How low can the lattice energy of rigid-ion Zn₂V₂O₇ be, over all crystal structures?

Ions are modelled as classical hard spheres with central point charges: Zn²⁺ of radius 0.6 Å, V⁵⁺ of radius 0.45 Å and O²⁻ of radius 1.4 Å. Two ions that don't overlap have the energy Z_i Z_j/r, with r in Å, so the unit is e²/(4πε₀ Å), about 14.4 eV. The radii only define a model, which needn't reproduce a real compound. Bound E₀, the infimum of the Ewald energy per formula unit over all periodic arrangements with the composition Zn₂V₂O₇, at any density and with any cell.

Bounds are rounded outwards (lower ones down, upper ones up). Gaps come from the printed bounds.

Onsager spreads each charge over its ion's surface. By Newton's theorem no pair energy changes, and the total with the self-energies Z²/(2R) is a nonnegative field energy. So E₀ ≥ −(8/0.6 + 50/0.45 + 28/1.4)/2 ≈ −(13.3333 + 111.1111 + 20)/2 ≥ −72.3. Shells of like sign may overlap, since that only lowers their repulsion. So the cations' shells can grow by δ if the anions' shrink by δ. The best δ solves 8/(0.6 + δ)² + 50/(0.45 + δ)² = 28/(1.4 − δ)², and δ = 0.63 gives E₀ ≥ −(8/1.23 + 50/1.08 + 28/0.77)/2 ≈ −(6.5041 + 46.2963 + 36.3636)/2 ≥ −44.6.

The contact distances are Zn–Zn 1.2, Zn–V 1.05, Zn–O 2, V–V 0.9, V–O 1.85, O–O 2.8, and the radius ratios are 0.43 and 0.32. Each structure type (or its antitype) below has its free parameters tuned within a range and is shrunk until ions touch. Only the nearest shells are listed.
type | O around Zn | O around V | touching, to 0.5% | volume (Å³) | E, at most
pyrochlore | 2 at 2.29, 6 at 2.72 | 6 at 1.98, 6 at 3.80 | O–O | 148 | −33.01
The first is Fd-3m (origin choice 1) with a = 10.57, Zn at (5/8, 5/8, 5/8), V at (1/8, 1/8, 1/8), O at (0.188, 0, 0) and (1/2, 1/2, 1/2).
The pyrochlore type lies 11.59 above the better smearing bound. No shells overlap in it, so all of that is field energy.

More generally, replace each pair energy by a smooth h_ij(r) that is no larger beyond contact. If the matrix of Fourier transforms ĥ_ij(k) is positive semidefinite, the sum of h over all pairs and self-pairs is a sum of squares over k, so E₀ ≥ −[2h_ZnZn(0) + 2h_VV(0) + 7h_OO(0)]/2. A semidefinite program takes h_ij as a Gaussian-smoothed pair energy plus a polynomial in r² times a Gaussian, and interval arithmetic verifies it. Its dual is the relaxed optimum, a set of neighbour shells (uncertified, and counted only above 0.02 neighbours) that no crystal need have. Gaps are relative to the best lattice energy found.
method | O touching Zn | O touching V | h_ZnZn(0), h_VV(0), h_OO(0) | lower bound | gap | seconds (per Gaussian width)
ionic radii | – | – | 6.667, 55.556, 2.857 | −72.3 | 119% | –
shifted radii | – | – | 3.252, 23.148, 5.195 | −44.6 | 35% | –
degree 3 | 2.5 | 7.42 | 2.347, 16.120, 5.391 | −37.34 | 13% | 2.2
degree 7 | 2.67 | 6.73 | 2.4078, 16.5297, 5.0006 | −36.44 | 10% | 2.5
degree 15 | 2.63 | 6.67 | 2.4039, 16.5069, 4.9884 | −36.38 | 10% | 3.8
degree 23 | 2.63 | 6.67 | 2.404, 16.509, 4.987 | −36.37 | 10% | 7.0
So −36.37 ≤ E₀ ≤ −33.01.

nearest shells | relaxed optimum | pyrochlore type
Zn around Zn | 4.04 at 3.72, 4.28 at 4.55 | 6 at 3.74, 12 at 6.47
V around Zn | 2.2 at 3.58, 0.35 at 6.36 | 6 at 3.74, 6 at 5.28
O around Zn | 2.63 at 2.00, 9.05 at 3.90 | 2 at 2.29, 6 at 2.72
V around V | 8.74 at 3.44, 4.81 at 4.22 | 6 at 3.74, 12 at 6.47
O around V | 6.67 at 1.85, 25.3 at 3.75 | 6 at 1.98, 6 at 3.80
O around O | 12.5 at 2.80, 12 at 4.24 | 6.86 at 2.80–2.81, 1.71 at 3.30
Without the hard cores between like charges, the bound falls to −39.92, and the optimum has O–O pairs at 2.04.